The three lowest S° levels of three bosons on a centre of charge 6, by Lehmann's method

Three identical spinless bosons of unit mass and charge −1 move around a fixed charge Z = 6. In the continuum and in atomic units, H = Σᵢ(pᵢ²/2 − 6/rᵢ) + Σᵢ<ⱼ 1/rᵢⱼ. The sector S° has L = 0 and odd parity, with multiplets at E₁ ≤ E₂ ≤ …. Enclose E₁, E₂ and E₃.

Bounds and ranges are rounded outwards (lower ends down, upper ends up), with c and η rounded up. Gaps and the last table's ranges come from the printed numbers.

For a large nuclear charge Z, first-order perturbation theory gives:
order as Z → ∞ | configuration | energy | at Z = 6
1 | 94.5% 2p3p4p and 5.5% 2p3d4d | −(61/288)Z² + 0.1716Z | −6.60
2 | 94.5% 2p3d4d and 5.5% 2p3p4p | −(61/288)Z² + 0.1996Z | −6.43
3 | 96.5% 2p3p5p and 3.5% 2p3d5d | −(361/1800)Z² + 0.1447Z | −6.35
4 | 96.5% 2p3d5d and 3.5% 2p3p5p | −(361/1800)Z² + 0.1649Z | −6.23

Lehmann's method needs a proved count of the S° levels below some ρ. Bazley's inequality 1/r₁₂ ≥ P(P r₁₂ P)⁻¹P gives solvable Hamiltonians below H, where P projects on pairs from a set of hydrogenic and compact Slater-type orbitals. All omitted orbitals of each l are lowered to the first of them (marked ≥) and feel no repulsion, so the lowest state that uses one is infinitely degenerate, and caps every bound.
orbitals | states | cap (core + omitted orbitals) | E₁ ≥ | E₂ ≥ | E₃ ≥ | E₄ ≥
no repulsion | – | – | −7.625 | −7.625 | −7.22 | −7.22
2p–5p, 3d–5d | 16 | 2p + ≥4f, ≥4f at −6.750 | −6.750 | −6.750 | −6.750 | −6.750
2p–7p, 3d–7d, 4f | 90 | Pᵉ + ≥8p at −6.330 | −6.687 | −6.562 | −6.432 | −6.341
2p–7p, 3d–7d, 4f + 5 compact | 191 | Pᵉ + ≥8p at −6.317 | −6.669 | −6.551 | −6.416 | −6.331
2p–7p, 3d–7d, 4f + 14 compact | 515 | Pᵉ + ≥8p at −6.316 | −6.665 | −6.534 | −6.413 | −6.320
2p–8p, 3d–8d, 4f–5f + 25 compact | 1801 | Pᵉ + ≥9p at −6.256 | −6.665 | −6.531 | −6.413 | −6.317

From above, 500 Gaussians exp(−Σ aᵢⱼ rᵢ·rⱼ) times u·(v × w), with u, v and w linear in the rᵢ, projected on S°, give E₁ ≤ −6.6638659, E₂ ≤ −6.5291510 and E₃ ≤ −6.4120698. E₁ and E₂ are at least 0.13 apart; E₂ and E₃ are at least 0.11 apart; E₃ and E₄ are at least 0.095 apart. So exactly three levels lie below ρ = −6.317.

If (H − x)(H − ρ)/(H + c) is negative on a j-dimensional trial space, with H + c > 0, at least j levels lie between x and ρ. For normalized Ritz vectors ψᵢ with values Uᵢ, the inverse is needed only on Rᵢ = (H − Uᵢ)ψᵢ, and only from above (Goerisch). Split H into kinetic and potential energy, T + V. In this sector H ≥ −6.665, so a dilation gives 0.81T + V ≥ −6.665/0.81. Hence H + c ≥ 0.19(T + 4) for c = 8.99 ≥ 0.19 × 4 + 6.665/0.81. Heat kernels then give a matrix η ≥ ⟨Rᵢ,(T + 4)⁻¹Rⱼ⟩. As (ρ + c)/0.19 ≤ 14.1, level i loses about 14.1ηᵢᵢ/(ρ − Uᵢ) while that is well below the spacings. Otherwise a higher vector's loss can drag down the levels beneath it. The proved bounds solve the whole 3×3 problem, in ball arithmetic.
20 Gaussians (1.6 s):
  U₁ = −6.659, ‖R₁‖² = 0.480, η₁₁ = 0.00265, proved E₁ ≥ −7.022
  U₂ = −6.514, ‖R₂‖² = 0.683, η₂₂ = 0.00867, proved E₂ ≥ −6.867
  U₃ = −6.4053, ‖R₃‖² = 0.487, η₃₃ = 0.00355, proved E₃ ≥ −6.749
60 Gaussians (4.8 s):
  U₁ = −6.66357, ‖R₁‖² = 0.0697, loss ≈ 14.1 × 2.32×10⁻⁴/0.347 = 0.0094, proved E₁ ≥ −6.67322
  U₂ = −6.5284, ‖R₂‖² = 0.120, loss ≈ 14.1 × 5.38×10⁻⁴/0.211 = 0.036, proved E₂ ≥ −6.5638
  U₃ = −6.4114, ‖R₃‖² = 0.0822, loss ≈ 14.1 × 4.36×10⁻⁴/0.0944 = 0.065, proved E₃ ≥ −6.4745
200 Gaussians (24 s):
  U₁ = −6.663859, ‖R₁‖² = 0.00474, loss ≈ 14.1 × 6.52×10⁻⁶/0.347 = 2.6×10⁻⁴, proved E₁ ≥ −6.664124
  U₂ = −6.52913, ‖R₂‖² = 0.00587, loss ≈ 14.1 × 1.76×10⁻⁵/0.212 = 0.0012, proved E₂ ≥ −6.53030
  U₃ = −6.41205, ‖R₃‖² = 0.00506, loss ≈ 14.1 × 1.02×10⁻⁵/0.0951 = 0.0015, proved E₃ ≥ −6.41356
500 Gaussians (140 s):
  U₁ = −6.6638659, ‖R₁‖² = 2.85×10⁻⁴, loss ≈ 14.1 × 3.52×10⁻⁷/0.347 = 1.4×10⁻⁵, proved E₁ ≥ −6.6638802
  U₂ = −6.5291510, ‖R₂‖² = 7.80×10⁻⁴, loss ≈ 14.1 × 1.05×10⁻⁶/0.212 = 7.0×10⁻⁵, proved E₂ ≥ −6.5292203
  U₃ = −6.4120698, ‖R₃‖² = 5.53×10⁻⁴, loss ≈ 14.1 × 6.29×10⁻⁷/0.0951 = 9.3×10⁻⁵, proved E₃ ≥ −6.4121629

Lower bounds with 500 Gaussians, and gaps relative to binding energies of about 0.631, 0.496 and 0.379:
method | E₁ | E₂ | E₃
comparison Hamiltonian | −6.665 (0.18%) | −6.531 (0.37%) | −6.413 (0.25%)
Lehmann without the weight 1/(H + c) | −6.664690 (0.13%) | −6.53283 (0.74%) | −6.41789 (1.5%)
one vector, ρ = the next comparison level | −6.6638997 (0.0054%) | −6.529273 (0.025%) | −6.4121629 (0.025%)
one vector, ρ = the bound just proved for the level above | −6.6638993 (0.0053%) | −6.529272 (0.024%) | −6.4121629 (0.025%)
all three vectors together | −6.6638802 (0.0023%) | −6.5292203 (0.014%) | −6.4121629 (0.025%)
For E₁, moving ρ from −6.531 to −6.317 by including the higher vectors narrows the gap by a factor of 2.4.

Only a core of unnatural parity couples with a free boson to S°. The S° continuum starts at the lowest Pᵉ level of two bosons, which a separate calculation puts in [−6.032707, −6.032706]. The best enclosures follow, with each binding energy also written as 8/ν². The last two columns are the trial states', and uncertified.
i | Eᵢ | Eᵢ − E₁ | binding | ν | ⟨Σrᵢ⟩ | repulsion
1 | [−6.6638802, −6.6638659] | 0 | [0.631158, 0.631175] | [3.560164, 3.560213] | 7.81 | 0.8911
2 | [−6.5292203, −6.5291510] | [0.134645, 0.134730] | [0.496444, 0.496515] | [4.01401, 4.01431] | 7.54 | 0.9893
3 | [−6.4121629, −6.4120698] | [0.25170, 0.25182] | [0.379362, 0.379457] | [4.59159, 4.59218] | 10.9 | 0.7468